Entropy of multiple bonds with restricted valence on the square lattice

Each edge of the infinite square lattice has a bond order from 0 to 2, and the four orders at a vertex must sum to 0, 1, 2 or 3. All such assignments have weight 1. Bound κ = lim Z^(1/N), where Z sums these weights on a rectangle of N vertices, with the outgoing edges free. The entropy per vertex is ln κ.

Bounds are rounded outwards (lower ones down, upper ones up), and the gaps between them come from the printed numbers.

Let λₙ and μₙ be the growth factors of Z per row on an open strip and on a cylinder, with rows of n vertices. Building Z column by column instead uses a matrix S that is symmetric, because the weights are mirror symmetric. Rayleigh's principle for S, with half of a strip as trial vector, gives κ^(n−m) ≥ λₙ/λₘ for even m < n, and tr Sⁿ gives κⁿ ≤ μₙ for even n (Calkin–Wilf).

Each growth factor is the top eigenvalue of a transfer matrix T, in which a row stands for the n edges that lead to the next. Rows equivalent under spatial symmetry form one class. Entry (i, j) sums the weights of all rows of class j that can follow one of class i. Rows that are forbidden, or that nothing can follow, are left out.

With no vertices a row is one free edge, so λ₀ = 3.
Strip of 1, on 0, 1, 2: T = [8 6 3; 6 3 1; 3 1 0] has the characteristic factor x³ − 11x² − 22x − 1, so λ₁ ≈ 12.734.
Strip of 2, on 00, 01, 02, 11, 12, 22: T = [22 34 18 14 16 5; 17 23 11 8 8 2; 9 11 5 3 2 0; 14 16 6 5 4 1; 8 8 2 2 1 0; 5 4 0 1 0 0] maps (53, 36, 17, 26, 13, 7) to (3303, 2242, 1062, 1609, 811, 435), so 1609/26 ≤ λ₂ ≤ 1062/17. Numerically, λ₂ ≈ 62.278.
Cylinder of 2, joined both ways round, on 00, 01, 02, 11, 12, 22: T = [8 12 6 6 6 3; 6 9 4 3 4 1; 3 4 3 1 1 0; 6 6 2 3 2 1; 3 4 1 1 1 0; 3 2 0 1 0 0] maps (34, 24, 11, 19, 10, 7) to (821, 568, 260, 454, 238, 169), so 260/11 ≤ μ₂ ≤ 821/34. Numerically, μ₂ ≈ 23.884.
Strip of 3, on 000, 001, 002, 010, 011, 012, 020, 021, 022, 101, 102, 111, 112, 121, 122, 202, 212, 222: T = [60 92 48 48 78 44 27 48 30 35 36 31 34 21 26 9 9 8; 46 59 26 39 53 25 24 36 19 18 15 17 15 13 13 3 3 3; 24 26 9 22 25 9 15 19 8 6 3 6 3 5 3 0 0 0; 48 78 44 27 48 30 9 18 12 31 34 21 26 9 12 9 8 4; 39 53 25 24 36 19 9 15 9 17 15 13 13 6 7 3 3 2; 22 25 9 15 19 8 6 9 4 6 3 5 3 3 2 0 0 0; 27 48 30 9 18 12 0 0 0 21 26 9 12 0 0 8 4 0; 24 36 19 9 15 9 0 0 0 13 13 6 7 0 0 3 2 0; 15 19 8 6 9 4 0 0 0 5 3 3 2 0 0 0 0 0; 35 36 12 31 34 12 21 26 10 9 6 9 6 8 6 1 1 1; 18 15 3 17 15 3 13 13 3 3 1 3 1 3 1 0 0 0; 31 34 12 21 26 10 9 12 6 9 6 8 6 4 4 1 1 1; 17 15 3 13 13 3 6 7 2 3 1 3 1 2 1 0 0 0; 21 26 10 9 12 6 0 0 0 8 6 4 4 0 0 1 1 0; 13 13 3 6 7 2 0 0 0 3 1 2 1 0 0 0 0 0; 9 6 0 9 6 0 8 6 0 1 0 1 0 1 0 0 0 0; 9 6 0 8 6 0 4 4 0 1 0 1 0 1 0 0 0 0; 8 6 0 4 4 0 0 0 0 1 0 1 0 0 0 0 0 0] maps (234, 157, 74, 167, 119, 59, 85, 65, 35, 105, 48, 83, 41, 49, 26, 22, 20, 14) to (69960, 47070, 22052, 49943, 35512, 17723, 25375, 19373, 10394, 31316, 14471, 24925, 12262, 14687, 7828, 6572, 5935, 4146), so 4146/14 ≤ λ₃ ≤ 14471/48. Numerically, λ₃ ≈ 299.10.
Cylinder of 3, on 000, 001, 002, 011, 012, 022, 111, 112, 122, 222: T = [20 48 27 39 48 15 11 21 15 4; 16 35 19 27 30 9 7 13 8 2; 9 19 10 13 14 4 3 4 2 0; 13 27 13 19 20 5 5 8 5 1; 8 15 7 10 9 2 2 3 1 0; 5 9 4 5 4 0 1 1 0 0; 11 21 9 15 12 3 4 6 3 1; 7 13 4 8 6 1 2 2 1 0; 5 8 2 5 2 0 1 1 0 0; 4 6 0 3 0 0 1 0 0 0] maps (45, 32, 16, 23, 12, 7, 18, 10, 6, 4) to (4960, 3500, 1774, 2573, 1376, 768, 1975, 1120, 680, 459), so 3500/32 ≤ μ₃ ≤ 459/4. Numerically, μ₃ ≈ 110.79.

Each eigenvalue lies between a Rayleigh quotient and the largest ratio (Tv)ᵢ/vᵢ of a positive vector (Collatz–Wielandt), and what follows uses those enclosures unrounded, or the exact values. The table skips some odd n, takes the best m, and gives the least gap so far in ln κ over the entropy, Δ ≈ 1.57 per vertex.
n | m | κ ≥ | κ ≤ | gap/Δ | time
1 | 0 | 4.2446 | – | – | <0.01 s
2 | 0 | 4.5562 | 4.8872 | 4.5% | <0.01 s
3 | 2 | 4.8026 | – | 1.1% | <0.01 s
4 | 2 | 4.8079 | 4.8134 | 0.073% | <0.01 s
5 | 4 | 4.8118 | – | 0.021% | <0.01 s
6 | 4 | 4.81196 | 4.81207 | 0.0015% | <0.01 s
8 | 6 | 4.8120293 | 4.8120316 | 3.0×10⁻⁵% | 0.07 s
10 | 8 | 4.812030217 | 4.812030284 | 8.9×10⁻⁷% | 1 s
12 | 10 | 4.8120302304 | 4.8120302330 | 3.4×10⁻⁸% | 14 s

Parity matters here: λ₂/λ₁ = 4.891 exceeds κ and μ₃^(1/3) = 4.8029 is below κ.

Altogether 1.57111908038 ≤ ln κ ≤ 1.57111908093. With activities exp(∓0.0001/2) for state 2, μ₁₂ gives κ ≤ 4.8119861918 and κ ≤ 4.8120742758. By convexity, with κ ≥ 4.8120302304, its share ρ of the edges obeys 0.091518 ≤ ρ ≤ 0.091532.